Boundary terms in a cluster bound for the spinless t–V model on a chain with four-rings and four sites per cell at n = 1/2

Spinless fermions move on an infinite one-dimensional lattice with sites A, B, C and D in each cell. Each cell's bonds, with the far end's cell offset in brackets, are of three types:
  α: A–B, A–C, B–D, C–D
  β: A–A(1), D–D(1)
  γ: B–C(1)
Coordination numbers are 4 for A and D, and 3 for B and C.

  H = Σ_bonds [−t T_ij + V q_i q_j],

with T_ij = c†_i c_j + h.c. and q_i = n_i − ½. Here t = 1 and V = 0.5. There are n = 1/2 fermions per site, or 2 per cell, and e is the ground-state energy per site.

Take the cluster A0 B0 C0 D0 A1 B1 C1 D1 C2, with sites numbered 1 to 9 in that order. Sites are named by position, so B1 is site B of cell 1. Which equalities between the means of equivalent operators raise its lower bound on e most, once the weights of H's own terms are optimized?

Bounds are rounded outwards (lower ones down, upper ones up). Gaps and percentages come from the printed numbers.

Averaging a ground state over the lattice's symmetries keeps its energy and gives equivalent terms equal means. The equivalent sites are A ~ D and B ~ C. So if a cluster operator h has the same total coefficient, for each type of term, as one cell of H, then 4e = ⟨h⟩, which is at least the lowest level λ of h over all sectors of particle number. Particle–hole symmetry makes a chemical potential unnecessary. A cluster's means refer to the lowest state of h, or to a mixture if there are several. The cluster has the bonds α 12 13 24 34 56 57 68 78, β 15 48, γ 27 69. Equal weights give
  h = −0.5(T_12 + T_13 + T_24 + T_27 + T_34 + T_56 + T_57 + T_68 + T_69 + T_78) − (T_15 + T_48) + 0.25(q_1 q_2 + q_1 q_3 + q_2 q_4 + q_2 q_7 + q_3 q_4 + q_5 q_6 + q_5 q_7 + q_6 q_8 + q_6 q_9 + q_7 q_8) + 0.5(q_1 q_5 + q_4 q_8),
and e ≥ −1.0061. The largest sector has 126 states. Some of the means that should agree are (uncertified)
  T_12 0.234, T_13 0.559, T_56 0.393, T_57 0.331;
  q_1 q_2 −0.032, q_1 q_3 −0.094, q_5 q_6 −0.051, q_5 q_7 −0.047;
  T_27 0.632, T_69 0.757;
  q_2 q_7 −0.119, q_6 q_9 −0.152.
The optimized weights round to
  h = −1.35(T_12 + T_24)/2 − 0.19(T_13 + T_34)/2 − 0.68(T_56 + T_68)/2 − 1.78(T_57 + T_78)/2 − 2(T_15 + T_48)/2 − 0.91 T_27 − 0.09 T_69 + 0.47(q_1 q_2 + q_2 q_4)/2 + 0.1(q_1 q_3 + q_3 q_4)/2 + 0.53(q_5 q_6 + q_6 q_8)/2 + 0.9(q_5 q_7 + q_7 q_8)/2 + (q_1 q_5 + q_4 q_8)/2 + 0.38 q_2 q_7 + 0.12 q_6 q_9.
With 0, 1, 2, … fermions the lowest levels are about 0.87, −1.77, −3.19, −3.69, −3.815, −3.815, −3.69, −3.19, −1.77, 0.87. The proved minimum gives e ≥ −3.8152/4 = −0.9538.

Upper bounds come from trial states. Uncorrelated sites, filled at random, have energy 0. A Hartree–Fock state in a doubled cell (densities that differ by up to 0.27 on equivalent sites) gives e ≤ −0.8101. Matrix-product states of bond dimension 16, 40 and 100 give e ≤ −0.8118, −0.8155 and −0.8161. A gap is the distance from a lower bound to −0.8161, relative to the energy 0.8161 gained over the uncorrelated sites.

If operators F and G are equivalent in the lattice, a multiple of F − G may be added to h, and the best one forces ⟨F⟩ = ⟨G⟩. Below, operators are averaged over the permutations generated by (1 4)(5 8). For the five types of operator whose means disagree most, among simple ones on up to three orbitals, imposing just the most violated relation gives
  T_79 − T_37, with mean 0.357: e ≥ −0.9428;
  q_3 T_17 − q_7 T_59, with mean 0.089: e ≥ −0.9445;
  q_7 q_9 − q_3 q_7, with mean 0.073: e ≥ −0.9463;
  q_7 T_23 − q_9 T_67, with mean 0.062: e ≥ −0.9517;
  q_6 T_29 − q_7 T_29, with mean 0.060: e ≥ −0.9503.
Each step below makes such trials and keeps the best, reoptimizing all coefficients. An arrow is a translation, and ~ another symmetry.
step | F | G | their sites | ⟨F⟩, ⟨G⟩ before | both after | lower bound | its rise as a share of the starting gap
1 | T_79 | T_37 | C1 C2 → C0 C1 | −0.217, −0.574 | −0.421 | −0.9428 | 8.0%
2 | T_37 | T_26 | C0 C1 ~ B0 B1 | −0.421, −0.493 | −0.419 | −0.9409 | 1.4%
3 | q_6 T_25 | q_7 T_59 | B1 B0 A1 ~ C1 A1 C2 | 0.124, 0.088 | 0.097 | −0.9395 | 1.0%
4 | q_5 T_89 | q_5 T_28 | A1 D1 C2 ~ A1 B0 D1 | −0.004, −0.017 | −0.012 | −0.9390 | 0.4%
5 | q_7 q_9 | q_2 q_6 | C1 C2 ~ B0 B1 | −0.055, −0.071 | −0.062 | −0.9388 | 0.1%
6 | q_2 T_17 | q_6 T_59 | B0 A0 C1 → B1 A1 C2 | −0.063, −0.076 | −0.067 | −0.9385 | 0.2%
7 | q_5 T_46 | q_1 T_38 | A1 D0 B1 ~ A0 C0 D1 | 0.077, 0.071 | 0.074 | −0.9384 | 0.1%
8 | q_1 q_7 | q_5 q_9 | A0 C1 → A1 C2 | 0.020, 0.012 | 0.019 | −0.9382 | 0.1%
9 | q_9 T_58 | q_7 T_14 | C2 A1 D1 → C1 A0 D0 | 0.006, −0.008 | −0.006 | −0.9380 | 0.1%

Optimizing the weights of H's terms imposes 8 relations and gives −0.9538. Whole families add to that:
family | more relations | lower bound | share of that gap closed
+ q_k T_ij | 29 | −0.9392 | 11%
+ T_ij | 2 | −0.9409 | 9.4%
+ q_i q_j | 7 | −0.9442 | 7.0%
+ the families on up to two orbitals together | 9 | −0.9402 | 10%
+ the families on up to three orbitals together | 38 | −0.9372 | 12%
The single families' largest mismatches at the optimized weights are q_3 T_17 0.141 against q_7 T_59 0.052; T_79 −0.217 against T_37 −0.574; q_7 q_9 −0.030 against q_3 q_7 −0.103.
The last row took 0.9 s from a warm start, and the nine chosen relations reach 95% of its gain over their starting point.

The gap 0.1211 of the best bound splits among the terms of H by the difference of their uncertified means:
term | coefficient per site | mean in the bound | in the best trial state | part of the gap
T_ij on α bonds | −1 | 0.442 | 0.471 | −0.029
q_i q_j on α bonds | 0.5 | −0.067 | −0.079 | −0.006
T_ij on β bonds | −0.5 | 0.639 | 0.364 | 0.138
q_i q_j on β bonds | 0.25 | −0.119 | −0.053 | 0.017
T_ij on γ bonds | −0.25 | 0.413 | 0.408 | 0.001
q_i q_j on γ bonds | 0.125 | −0.073 | −0.070 | 0.0004

Result: −0.9372 ≤ e ≤ −0.8161, a gap of 15%. The lower bound comes from adding the families on up to three orbitals together, by a separate certificate that is not shown.